Temple's bound by hand for the lowest S level of charges −3, −1, +7 with masses 8, 1, 20

Particles 1, 2 and 3 have charges −3, −1, +7 and masses 8, 1, 20, and move in continuous space. With ħ = 1,
H = p₁²/16 + p₂²/2 + p₃²/40 − 21/r₁ − 7/r₂ + 3/r₁₂,
where r₁ and r₂ are measured from particle 3 and p₃ = −p₁ − p₂.
The S sector has L = 0 and even parity. Its continuum starts at E∞ = −1260, the 1s energy of the pair (1, 3), whose reduced mass is 40/7. Enclose its lowest level E₁ with a single exponential, relative to the binding energy B = E∞ − E₁.

Bounds are rounded outwards (lower ones down, upper ones up). Gaps and the final percentages come from the printed numbers.

Removing the recoil. Particle 3's kinetic energy and a share of particle 1's attraction form a hydrogenic problem, so p₃²/40 − 6/r₁ ≥ −20 × 6²/2. That leaves an atom with a fixed centre:
H ≥ H′ = p₁²/16 + p₂²/2 − 15/r₁ − 7/r₂ + 3/r₁₂ − 360

The next level. Removing the positive term 3/r₁₂ lowers the first levels to −1284.5 (1s1s), −1266.125 (1s2s) and −1262.722… (1s3s). On 1s1s and 1s2s, r₁₂ has the matrix D ≈ [0.21477, −0.079713; −0.079713, 0.85726], and by Cauchy–Schwarz 1/r₁₂ is at least the operator that is D⁻¹ on them and 0 elsewhere (Bazley's projection). Adding 3D⁻¹ to their energies gives [−1270.032, 1.345; 1.345, −1262.500], with eigenvalues −1270.265 and −1262.267. 1s3s and the higher states stay put, so, rounding down, E₂ ≥ −1262.73. With no level in between, (H − E₁)(H + 1262.73) ≥ 0, which is Temple's E₁ ≥ ⟨H⟩ − σ²/(−1262.73 − ⟨H⟩) for a state with ⟨H⟩ < −1262.73 and variance σ².

An uncorrelated function. Take φ = exp(−120r₁ − 1.4r₂), with θᵢ the angle at particle i:
Hφ/φ = −1261.029 − 5.53/r₂ + 3/r₁₂ − 8.4 cos θ₃.
Here ⟨1/r₂⟩ = 1.4, ⟨1/r₁₂⟩ ≈ 1.400 and ⟨cos θ₃⟩ = 0, so ⟨H⟩ ≈ −1261.029 − 7.742 + 4.200 = −1264.571, which rounds up to −1264.57. Also ⟨1/r₁₂²⟩ ≈ 3.912, ⟨1/r₂²⟩ = 3.92, ⟨1/(r₂r₁₂)⟩ ≈ 3.852, ⟨cos² θ₃⟩ = 1/3 and ⟨cos θ₃/r₁₂⟩ ≈ 0.01577. The covariances of 1/r₂, 1/r₁₂ and cos θ₃ are
[1.960, 1.892, 0; 1.892, 1.952, 0.01577; 0, 0.01577, 0.3333].
Weighted by the coefficients in Hφ/φ, the diagonal gives 59.9 + 17.6 + 23.5 and the cross terms −63.6, so σ² ≈ 37.4. Subtracting 37.4/1.84 gives −1284.90 ≤ E₁ ≤ −1264.57.

A correlated function. Take φ = exp(−120r₁ − 1.2r₂ − 0.45r₁₂):
Hφ/φ ≈ −1260.8699 − 5.74/r₂ + 3.50625/r₁₂ − 6.75 cos θ₁ − 0.54 cos θ₂ − 7.2 cos θ₃.
Here ⟨1/r₂⟩ ≈ 1.64984, ⟨1/r₁₂⟩ ≈ 1.64956, ⟨cos θ₁⟩ ≈ 0.00999635, ⟨cos θ₂⟩ ≈ 0.999635 and ⟨cos θ₃⟩ ≈ 0.00374863, so ⟨H⟩ ≈ −1260.8699 − 9.4701 + 5.7838 − 0.0675 − 0.5398 − 0.0270 = −1265.1905, which rounds up to −1265.19. The covariances of 1/r₂, 1/r₁₂, cos θ₁, cos θ₂ and cos θ₃ are
[2.71906, 2.61322, 0.0217768, −0.00322351, −1.20881e-5; 2.61322, 2.71334, −3.21510e-5, −0.00321510, 0.0217768; 0.0217768, −3.21510e-5, 0.333323, −2.67925e-5, −0.333132; −0.00322351, −0.00321510, −2.67925e-5, 1.88567e-5, −2.68625e-5; −1.20881e-5, 0.0217768, −0.333132, −2.68625e-5, 0.333340].
Weighted by the coefficients in Hφ/φ, the diagonal gives 89.587 + 33.357 + 15.187 + 0.000005 + 17.280 and the cross terms −136.987, so σ² ≈ 18.42. Subtracting 18.42/2.46 gives −1272.68 ≤ E₁ ≤ −1265.19.

For scale, a separate calculation with 111 Hylleraas terms gives −1267.7385 ≤ E₁ ≤ −1267.7369, whose upper end gives B ≈ 7.74. These are several choices of exp(−αr₁ − βr₂ + γr₁₂), some tuned on a coarse grid:
choice | α, β, γ | E₁ ≤ | σ² | E₁ ≥ | gap/B
hydrogenic | 120, 20/3, 0 | −1263.441 | 840.7 | −2446 | 150
tuned for ⟨H⟩ at γ = 0 | 120, 3.8, 0 | −1267.64 | 179.2 | −1304.2 | 4.7
tuned for Temple at γ = 0 | 120, 1.4, 0 | −1264.57 | 37.4 | −1284.90 | 2.6
tuned for ⟨H⟩ | 120, 3, −0.9 | −1267.729 | 41.48 | −1276.03 | 1.1
tuned for Temple | 120, 1.2, −0.45 | −1265.19 | 18.42 | −1272.68 | 0.97
exact cusps | 120, 20/3, 8/3 | −1266.487 | 2125 | −1833 | 73

One more term, ψ = (1 + t f) exp(−120r₁ − 1.2r₂ − 0.45r₁₂), with t chosen for the lower bound:
f | t | E₁ ≤ | σ² | E₁ ≥ | gap/B
r₂² | 0.024 | −1265.0902 | 17.866 | −1272.66 | 0.98
The table leaves out f = r₁₂, r₁₂², r₁r₂ cos θ₃, (r₁ − r₂)², r₁r₂, r₁, r₂ and (r₁₂ − r₂), each of which removes under 3% of the lower bound's error. For f = r₂², in Lehmann's form, E₁ ≥ −1262.73 + ‖(H + 1262.73)ψ‖²/⟨ψ|H + 1262.73|ψ⟩ ≈ −1262.73 − (24.478 + 8.7104t + 53.403t²)/(2.4605 + 1.2575t − 2.4933t²), which at t = 0.024 is at least −1272.66.

Measured from −1267.7369, that function's upper bound is 34% of B higher and its lower bound 64% lower, against 220% without repulsion. Bazley's small matrix itself gives E₁ ≥ −1270.27, which is 33% lower, and so beats every Temple bound from these one- and two-term functions.